An off-centre donor in a parabolic well

The confinement has ω_z = 0.25. In effective atomic units and without spin, H = ½p² + 0.03125(z − 1)² − 1/r. Enclose E, the second level with L_z = m = 1, in the 3D continuum.

Bounds, including intermediate ones, are rounded outwards (lower ones down, upper ones up). Gaps and percentages come from the printed numbers.

Expanded, H = H₀ − 1/r with H₀ = ½p² + 0.03125z² − 0.0625z + 0.03125. Its spectrum in the sector starts at E₀ = 0.5·0.25 = 0.125.

Dropping the harmonic terms leaves the Coulomb level n = 3, so E ≥ −1/18. Giving 0.345p² to the attraction puts its level n = 3 at −(1/18)/0.69. Then H₀ − 0.345p² starts at 0.125·√0.31 ≥ 0.06959. Together, E ≥ −0.01093.

To prove E ≥ ε, show that H − ε has at most one negative eigenvalue. For a share t of the kinetic energy, write H − ε = [t(p² + λ²)/2 − 1/r] + W. The bracket is diagonal in the Sturmians, which are Coulomb functions with the common exponent λ and ⟨1/r⟩ = 1. Its entries are tλn − 1, with n = radial nodes + ℓ + 1, so only the first few are negative. If W ≥ 0, then W ≥ WP(PWP)⁻¹PW for any projector P (Aronszajn), and with P on a few Sturmians that leaves a finite matrix.

Now P takes all Sturmians with n ≤ N. The upper bound is Rayleigh–Ritz's in the same shells, with its own λ, and both are checked in interval arithmetic.
N | functions | λ | t | lower | upper | gap/binding | seconds, given λ
3 | 3 | 0.45 | 0.7 | −0.003 | 0.28 | 4.2 | 0.03
4 | 6 | 0.65 | 0.38 | 0.017 | 0.19 | 2.6 | 0.03
6 | 15 | 0.65 | 0.32 | 0.033 | 0.109 | 1.1 | 0.03
8 | 28 | 0.65 | 0.29 | 0.042 | 0.082 | 0.59 | 0.03
11 | 55 | 0.65 | 0.27 | 0.0481 | 0.0651 | 0.25 | 0.04
15 | 105 | 0.8 | 0.186 | 0.0531 | 0.0596 | 0.097 | 0.1
21 | 210 | 1.2 | 0.087 | 0.0566 | 0.05791 | 0.019 | 0.2
29 | 406 | 1.5 | 0.056 | 0.057613 | 0.057720 | 0.0016 | 0.6
37 | 666 | 1.5 | 0.056 | 0.0577014 | 0.0577091 | 1.1e-4 | 1
The binding energy obeys 0.0672909 ≤ E₀ − E ≤ 0.0672986, and relative gaps use its lower end. The earlier lower bounds fall short of the best upper one by 168% (free atom) and 102% (shared kinetic energy).

Keeping only the lowest angular momenta, at N = 21 and the same λ, with t searched afresh:
max ℓ | its weight in ψ at N = 37 (uncertified) | lower | upper
1 | 0.5082 | −0.07 | 0.29
2 | 0.0205 | −0.033 | 0.23
3 | 0.2247 | −0.001 | 0.156
4 | 0.0293 | 0.014 | 0.128
5 | 0.1016 | 0.030 | 0.104

The best Ritz function's moments (uncertified) are ⟨1/r⟩ ≈ 0.127, ⟨x² + y²⟩ ≈ 130, ⟨z²⟩ ≈ 2.85 and ⟨z⟩ ≈ 0.944.

Other levels, bounded the same way:
sector | level | lower | upper | level − E ≥ | ≤
m = 0 | 1 | −0.446776 | −0.446775 | −0.504486 | −0.504476
m = 2 | 1 | 0.051741 | 0.051756 | −0.005969 | −0.005945
m = 1 | 1 | −0.037925 | −0.037910 | −0.095635 | −0.095611

Varying the offset, which leaves E₀ the same:
offset | binding at least | at most
0.1 | 0.069032 | 0.069125
0.6 | 0.06840 | 0.06852
1 | 0.067290 | 0.067299
1.3 | 0.06608 | 0.06623